A ferromagnet with one antiferromagnetic bond on the complete graph of five sites

For spins ½, Dᵢⱼ = 1/4 − Sᵢ·Sⱼ projects a pair on its singlet. Up to which K is the polarized state, of energy 0, a ground state?
  (a) H = D₁₂ + D₁₃ + 3D₁₄ + 3D₁₅ + 3D₂₃ + D₂₄ + D₃₄ + D₃₅ + 3D₄₅ − K·D₂₅
  (b) H = D₁₂ + 3D₁₄ + 3D₁₅ + 3D₂₃ + 3D₂₄ + 3D₂₅ + 3D₃₄ + 3D₃₅ + D₄₅ − K·D₁₃
  (c) H = D₁₂ + D₁₃ + D₁₄ + D₁₅ + D₂₄ + D₂₅ + D₃₄ + D₃₅ + D₄₅ − K·D₂₃
  (d) H = D₁₂ + 3D₁₃ + 3D₁₄ + D₂₃ + D₂₄ + D₂₅ + 3D₃₄ + 3D₃₅ + 3D₄₅ − K·D₁₅

Bounds are rounded outwards (lower ones down, upper ones up).

(a) By the octopus inequality of Caputo, Liggett and Richthammer, a star of positive couplings obeys Σᵢ JᵢDₖᵢ ≥ Σ JᵢJⱼDᵢⱼ/ΣJ, summed over the pairs of its ends, just as a star of conductances equals a mesh. Remove sites 1, 3 and 4 in turn:
  D₁₂ + D₁₃ + 3D₁₄ + 3D₁₅ ≥ (1/8)D₂₃ + (3/8)D₂₄ + (3/8)D₂₅ + (3/8)D₃₄ + (3/8)D₃₅ + (9/8)D₄₅, making (25/8)D₂₃, (11/8)D₂₄, (11/8)D₃₄, (11/8)D₃₅ and (33/8)D₄₅
  (25/8)D₂₃ + (11/8)D₃₄ + (11/8)D₃₅ ≥ (275/376)D₂₄ + (275/376)D₂₅ + (121/376)D₄₅, making (99/47)D₂₄, (52/47)D₂₅ and (209/47)D₄₅
  (99/47)D₂₄ + (209/47)D₄₅ ≥ (1881/1316)D₂₅, making (71/28)D₂₅
So H ≥ (71/28 − K)D₂₅, whatever the number of flipped spins.

One flipped spin with amplitudes cᵢ has 2⟨ψ|Dᵢⱼ|ψ⟩ = (cᵢ − cⱼ)². Take the network's voltages, in reverse order: c₂ = 28, c₅ = 0,
  c₄ = (9c₂ + 19c₅)/28 = 9
  c₃ = (25c₂ + 11c₄ + 11c₅)/47 = 17
  c₁ = (c₂ + c₃ + 3c₄ + 3c₅)/8 = 9
Then 2⟨ψ|H|ψ⟩ = 19² + 8² + 3·9² + 3·11² + 19² + 8² + 17² + 3·9² − 28²K = 1988 − 784K. The threshold is exactly K = 71/28 ≈ 2.5357.

Subtracting the mean of c leaves this unchanged, and makes the squared norm 1235 − 63²/5 = 2206/5. At K = 3, then, the ground-state energy is at least 71/28 − 3 = −13/28 ≥ −0.4643 and at most (1988 − 2352)/(2·(2206/5)) = −455/1103 ≤ −0.4125. Numerically (uncertified) it is −0.417.

(b) Remove sites 2, 4 and 5 in turn:
  D₁₂ + 3D₂₃ + 3D₂₄ + 3D₂₅ ≥ (3/10)D₁₃ + (3/10)D₁₄ + (3/10)D₁₅ + (9/10)D₃₄ + (9/10)D₃₅ + (9/10)D₄₅, making (33/10)D₁₄, (33/10)D₁₅, (39/10)D₃₄, (39/10)D₃₅ and (19/10)D₄₅
  (33/10)D₁₄ + (39/10)D₃₄ + (19/10)D₄₅ ≥ (99/70)D₁₃ + (627/910)D₁₅ + (57/70)D₃₅, making (12/7)D₁₃, (363/91)D₁₅ and (33/7)D₃₅
  (363/91)D₁₅ + (33/7)D₃₅ ≥ (121/56)D₁₃, making (31/8)D₁₃
So H ≥ (31/8 − K)D₁₃.

The voltages are c₁ = 24, c₃ = 0,
  c₅ = (11c₁ + 13c₃)/24 = 11
  c₄ = (33c₁ + 39c₃ + 19c₅)/91 = 11
  c₂ = (c₁ + 3c₃ + 3c₄ + 3c₅)/10 = 9
Then 2⟨ψ|H|ψ⟩ = 15² + 3·13² + 3·13² + 3·9² + 3·2² + 3·2² + 3·11² + 3·11² − 24²K = 2232 − 576K. The threshold is exactly K = 31/8 = 3.875.

The squared norm becomes 899 − 55²/5 = 294. At K = 4, then, the ground-state energy is at least 31/8 − 4 = −1/8 = −0.125 and at most (2232 − 2304)/(2·294) = −6/49 ≤ −0.1224. Numerically it is −0.1225.

(c) Remove sites 1, 4 and 5 in turn:
  D₁₂ + D₁₃ + D₁₄ + D₁₅ ≥ (1/4)D₂₃ + (1/4)D₂₄ + (1/4)D₂₅ + (1/4)D₃₄ + (1/4)D₃₅ + (1/4)D₄₅, making (5/4)D₂₄, (5/4)D₂₅, (5/4)D₃₄, (5/4)D₃₅ and (5/4)D₄₅
  (5/4)D₂₄ + (5/4)D₃₄ + (5/4)D₄₅ ≥ (5/12)D₂₃ + (5/12)D₂₅ + (5/12)D₃₅, making (2/3)D₂₃, (5/3)D₂₅ and (5/3)D₃₅
  (5/3)D₂₅ + (5/3)D₃₅ ≥ (5/6)D₂₃, making (3/2)D₂₃
So H ≥ (3/2 − K)D₂₃.

The voltages are c₂ = 2, c₃ = 0,
  c₅ = (c₂ + c₃)/2 = 1
  c₄ = (c₂ + c₃ + c₅)/3 = 1
  c₁ = (c₂ + c₃ + c₄ + c₅)/4 = 1
Then 2⟨ψ|H|ψ⟩ = 1² + 1² + 1² + 1² + 1² + 1² − 2²K = 6 − 4K. The threshold is exactly K = 3/2 = 1.5.

The squared norm becomes 7 − 5²/5 = 2. At K = 2, then, the ground-state energy is at least 3/2 − 2 = −1/2 = −0.5 and at most (6 − 8)/(2·2) = −1/2 = −0.5. Numerically it is −0.500.

(d) Remove sites 2, 3 and 4 in turn:
  D₁₂ + D₂₃ + D₂₄ + D₂₅ ≥ (1/4)D₁₃ + (1/4)D₁₄ + (1/4)D₁₅ + (1/4)D₃₄ + (1/4)D₃₅ + (1/4)D₄₅, making (13/4)D₁₃, (13/4)D₁₄, (13/4)D₃₄, (13/4)D₃₅ and (13/4)D₄₅
  (13/4)D₁₃ + (13/4)D₃₄ + (13/4)D₃₅ ≥ (13/12)D₁₄ + (13/12)D₁₅ + (13/12)D₄₅, making (13/3)D₁₄, (4/3)D₁₅ and (13/3)D₄₅
  (13/3)D₁₄ + (13/3)D₄₅ ≥ (13/6)D₁₅, making (7/2)D₁₅
So H ≥ (7/2 − K)D₁₅.

The voltages are c₁ = 2, c₅ = 0,
  c₄ = (c₁ + c₅)/2 = 1
  c₃ = (c₁ + c₄ + c₅)/3 = 1
  c₂ = (c₁ + c₃ + c₄ + c₅)/4 = 1
Then 2⟨ψ|H|ψ⟩ = 1² + 3·1² + 3·1² + 1² + 3·1² + 3·1² − 2²K = 14 − 4K. The threshold is exactly K = 7/2 = 3.5.

The squared norm becomes 7 − 5²/5 = 2. At K = 4, then, the ground-state energy is at least 7/2 − 4 = −1/2 = −0.5 and at most (14 − 16)/(2·2) = −1/2 = −0.5. Numerically it is −0.500.